Building the Kantorovich potential of four electrons on 9 sites of a simple cubic lattice

A finite lattice model has four electrons, at most one per site. The sites are A (0,0,0), B (1,0,0), C (1,0,1), D (1,0,2), E (1,1,2), F (1,2,2), G (0,1,3), H (1,1,3), J (1,2,3). The Coulomb pair energy 120/r is rounded to w = 120, 85, 69, 60, 54, 49, 42, 40, 38, 36, 33, 32 at squared distances r² = 1, 2, 3, 4, 5, 6, 8, 9, 10, 11, 13, 14. The mean occupations are ρ = A 0.95, B 0.85, C 0.5, D 0.3, E 0.35, F 0.35, G 0.3, H 0.2, J 0.2. A plan is a mixture of configurations (lists of occupied sites) with these means, and V is the least mean repulsion of any plan. No quantum state with these occupations has less.

The pair energies are
    B   C   D   E   F  G   H   J
A 120  85  54  49  40 38  36  32
B     120  60  54  42 36  38  33
C         120  85  54 49  54  42
D             120  60 69  85  54
E                 120 85 120  85
F                     69  85 120
G                        120  85
H                            120

Given any potential u on the sites, call a configuration's repulsion minus its sum of u its net energy. If c is the lowest of the 126 net energies, averaging gives V ≥ c + Σ u_i ρ_i. Start from u = 0. The lowest configuration is ADFG, so V ≥ c = 54 + 40 + 38 + 60 + 69 + 69 = 330.

If every lowest configuration has at most k electrons in a set S, but ρ(S) > k, raising u on S by δ gains δ(ρ(S) − k), until a fuller configuration ties. Each step scans many sets for an S with a large gain. It lists the configurations that are lowest, then one that ties with them soonest and its present net energy. A site written twice counts double, and is raised by 2δ.
1. S = ABCDEH has ρ = 3.15 but gets 2 from ADFG. ABDJ has 3 there, at 353, so δ = 23. Now u = (23, 23, 23, 23, 23, 0, 0, 23, 0), c = 284, V ≥ 356.45.
2. S = ABC has ρ = 2.3 but gets at most 2 from ABDJ, ADFG. ABCH has 3 there, at 453 − 23 − 23 − 23 − 23 = 361, so δ = 77. Now u = (100, 100, 100, 23, 23, 0, 0, 23, 0), c = 130, V ≥ 379.55.
3. S = BCDEF has ρ = 2.35 but gets 2 from ABCH, ABDJ. ABDF has 3 there, at 376 − 100 − 100 − 23 = 153, so δ = 23. Now u = (100, 123, 123, 46, 46, 23, 0, 23, 0), c = 84, V ≥ 387.6.
4. S = E has ρ = 0.35 but gets none from ABCH, ABDF, ABDJ. ABEJ has 1 there, at 373 − 100 − 123 − 46 = 104, so δ = 20. Now u = (100, 123, 123, 46, 66, 23, 0, 23, 0), c = 84, V ≥ 394.6.
5. S = BCDEG has ρ = 2.3 but gets 2 from ABCH, ABDF, ABDJ, ABEJ. ABEG has 3 there, at 382 − 100 − 123 − 66 = 93, so δ = 9. Now u = (100, 132, 132, 55, 75, 23, 9, 23, 0), c = 66, V ≥ 397.3.
6. S = CEF has ρ = 1.2 but gets at most 1 from ABCH, ABDF, ABDJ, ABEG, ABEJ. ACEJ has 2 there, at 378 − 100 − 132 − 75 = 71, so δ = 5. Now u = (100, 132, 137, 55, 80, 28, 9, 23, 0), c = 61, V ≥ 398.3.
7. S = BCDGJ has ρ = 2.15 but gets 2 from ABCH, ABDF, ABEG, ABEJ, ACEJ, ACFG. ABCJ has 3 there, at 432 − 100 − 132 − 137 = 63, so δ = 2. Now u = (100, 134, 139, 57, 80, 28, 11, 23, 2), c = 57, V ≥ 398.6.
8. S = BCEF has ρ = 2.05 but gets 2 from ABCH, ABCJ, ABDF, ABEG, ABEJ, ACEJ, ACFG. BCFG has 3 there, at 370 − 134 − 139 − 28 − 11 = 58, so δ = 1. Now u = (100, 135, 140, 57, 81, 29, 11, 23, 2), c = 55, V ≥ 398.65.
9. S = ABCCDDEG has ρ = 4.05 but gets at most 4 from ABCH, ABCJ, ABDF, ABEG, ABEJ, ACEJ, ACFG, BCFG. ABCE has 5 there, at 513 − 100 − 135 − 140 − 81 = 57, so δ = 2. Now u = (102, 137, 144, 61, 83, 29, 13, 23, 2), c = 47, V ≥ 398.75.

No set is short now, yet the lowest configurations still can't be mixed into ρ. Maximizing over all potentials at once, a linear program, gives u = (100, 137, 146, 67, 83, 25, 15, 23, 2), c = 47 and V ≥ 398.85. Its lowest configurations do yield a plan, which attains that bound:
probability | configuration | repulsion | sum of u
0.3 | ABDF | 120 + 54 + 40 + 60 + 42 + 60 = 376 | 329
0.2 | ABCH | 120 + 85 + 36 + 120 + 38 + 54 = 453 | 406
0.2 | ABEG | 120 + 49 + 38 + 54 + 36 + 85 = 382 | 335
0.1 | ABCJ | 120 + 85 + 32 + 120 + 33 + 42 = 432 | 385
0.1 | ACEJ | 85 + 49 + 32 + 85 + 42 + 85 = 378 | 331
0.05 | ACEG | 85 + 49 + 38 + 85 + 49 + 85 = 391 | 344
0.05 | BCFG | 120 + 42 + 36 + 54 + 49 + 69 = 370 | 323
Hence V = 0.3·376 + 0.2·453 + 0.2·382 + 0.1·432 + 0.1·378 + 0.05·391 + 0.05·370 = 398.85, which is 92.66 below the mean field, Σ_{i<j} w_ij ρ_i ρ_j ≈ 491.51. Relative to that 92.66, the gap was 74% initially, 21% after step 2, 1.7% after step 5, 0.27% after step 7 and 0.11% after step 9.